Lowest level of a decomino with free and hard walls

· · · A · ·
· B C D E F
G H I · J ·

In the union of these 10 unit squares, a particle has the energy ∫|∇ψ|² + ∮αψ², so that ∂ψ/∂n + αψ = 0 on the boundary. Here α = ∞ (hard, ψ = 0) along the left of A and the bottom of F; and α = 0 (free, or Neumann) on every other wall. Bound the lowest eigenvalue λ, in the continuum. Where is the coarse lower bound's slack?

Bounds are rounded outwards (lower ones down, upper ones up). Gaps come from the printed bounds.

Along a straight run of squares, the energy per unit probability is at least the lowest level of an interval with the same length and end coefficients.

direction | runs | length | α at the ends | level ≥
along x | A | 1 | 0, ∞ | 2.4674
along x | BCDEF | 5 | 0, 0 | 0
along x | GHI | 3 | 0, 0 | 0
along x | J | 1 | 0, 0 | 0
along y | AD, BH, CI, EJ | 2 | 0, 0 | 0
along y | F | 1 | 0, ∞ | 2.4674
along y | G | 1 | 0, 0 | 0

No square's two runs are cheaper than B's, so slicing gives only λ ≥ 0.

From above, try a piecewise bilinear ψ with these corner values:

 ·  ·  ·  0  1  ·  ·
 · 16 13  0  2  1  0
20 18 14  9  2  0  0
20 19 15 14  1  1  ·

Summed over A to J, ∫|∇ψ|² = (16 + 88 + 700 + 240 + 16 + 4 + 16 + 102 + 124 + 10)/6 = 658/3 and ∫ψ² = (28 + 8416 + 3250 + 480 + 64 + 4 + 13348 + 9852 + 6142 + 40)/36 = 10406/9. So λ ≤ 987/5203 ≤ 0.1897.

Hersch's method gives each shared edge its own number p, and adds p∫ψ² over that edge to the energy on one side and −p∫ψ² on the other, which changes nothing in total. Each square then separates into intervals with these Robin coefficients at their ends (α at walls), and λ is at least the lowest square's level. The table gives each interval's two coefficients and its ground state, with rounded constants and coordinates measured within the square, and adds up the exact levels, each rounded down.

square | x ends: ground state | y ends: ground state | level ≥
A | (∞, 0): sin(πx/2) | (−1.4, 0): cosh(1.54(1−y)) | 2.4674 − 2.3594 = 0.1080
B | (0, 0.19): cos(0.423x) | (−0.08, 0): cosh(0.287(1−y)) | 0.1785 − 0.0822 = 0.0963
C | (−0.19, 0.82): cos(0.625x + 0.30) | (−0.26, 0): cosh(0.533(1−y)) | 0.3900 − 0.2842 = 0.1058
D | (−0.82, 0.47): cosh(0.909(1−x) + 0.57) | (0, 1.4): cos(0.967y) | −0.8270 + 0.9342 = 0.1072
E | (−0.47, 1.4): sin(0.455(1−x) + 0.31) | (−0.1, 0): cosh(0.322(1−y)) | 0.2069 − 0.1035 = 0.1034
F | (−1.4, 0): cosh(1.54(1−x)) | (∞, 0): sin(πy/2) | −2.3594 + 2.4674 = 0.1080
G | (0, 0.1): cos(0.311x) | (0, 0): 1 | 0.0967
H | (−0.1, 0.13): cos(0.130x + 0.66) | (0, 0.08): cos(0.279y) | 0.0168 + 0.0779 = 0.0947
I | (−0.13, 0): cosh(0.369(1−x)) | (0, 0.26): cos(0.489y) | −0.1359 + 0.2389 = 0.1030
J | (0, 0): 1 | (0, 0.1): cos(0.311y) | 0.0967

Hence λ ≥ 0.0947, set by H. Subdividing tightens this. Each row below uses the optimal p on its grid for the lower bound, and Rayleigh–Ritz with piecewise biquadratic functions for the upper one. Graded parts grow as 1:3:5:… from both ends.

parts per side | numbers p | functions | lower | upper | gap/upper | time
1 | 10 | 55 | 0.0989 | 0.1583 | 38% | 8 ms
2 equal | 60 | 191 | 0.1115 | 0.1495 | 25% | 20 ms
4 graded | 280 | 703 | 0.1248 | 0.1419 | 12% | 40 ms
8 graded | 1200 | 2687 | 0.1316 | 0.1389 | 5.3% | 80 ms
16 graded | 4960 | 10495 | 0.1347 | 0.1378 | 2.2% | 0.6 s

With undivided squares, the best p makes all 10 levels equal, and their Lagrange multipliers act as probabilities. On the best trial state the 10 inequalities have a total slack of 0.1378 − 0.0989 ≈ 0.039. The shares, uncertified, are:

square | multiplier | trial probability | slack
G | 25.1% | 28.8% | 0.8%
H | 21.0% | 22.7% | 1.1%
B | 18.9% | 19.0% | 3.1%
I | 16.9% | 16.4% | 8.6%
C | 12.0% | 10.0% | 44.4%
D | 3.4% | 2.1% | 23.0%
E | 0.9% | 0.4% | 2.4%
J | 1.1% | 0.4% | 3.7%
A | 0.6% | 0.2% | 12.0%
F | 0.1% | <0.1% | 0.9%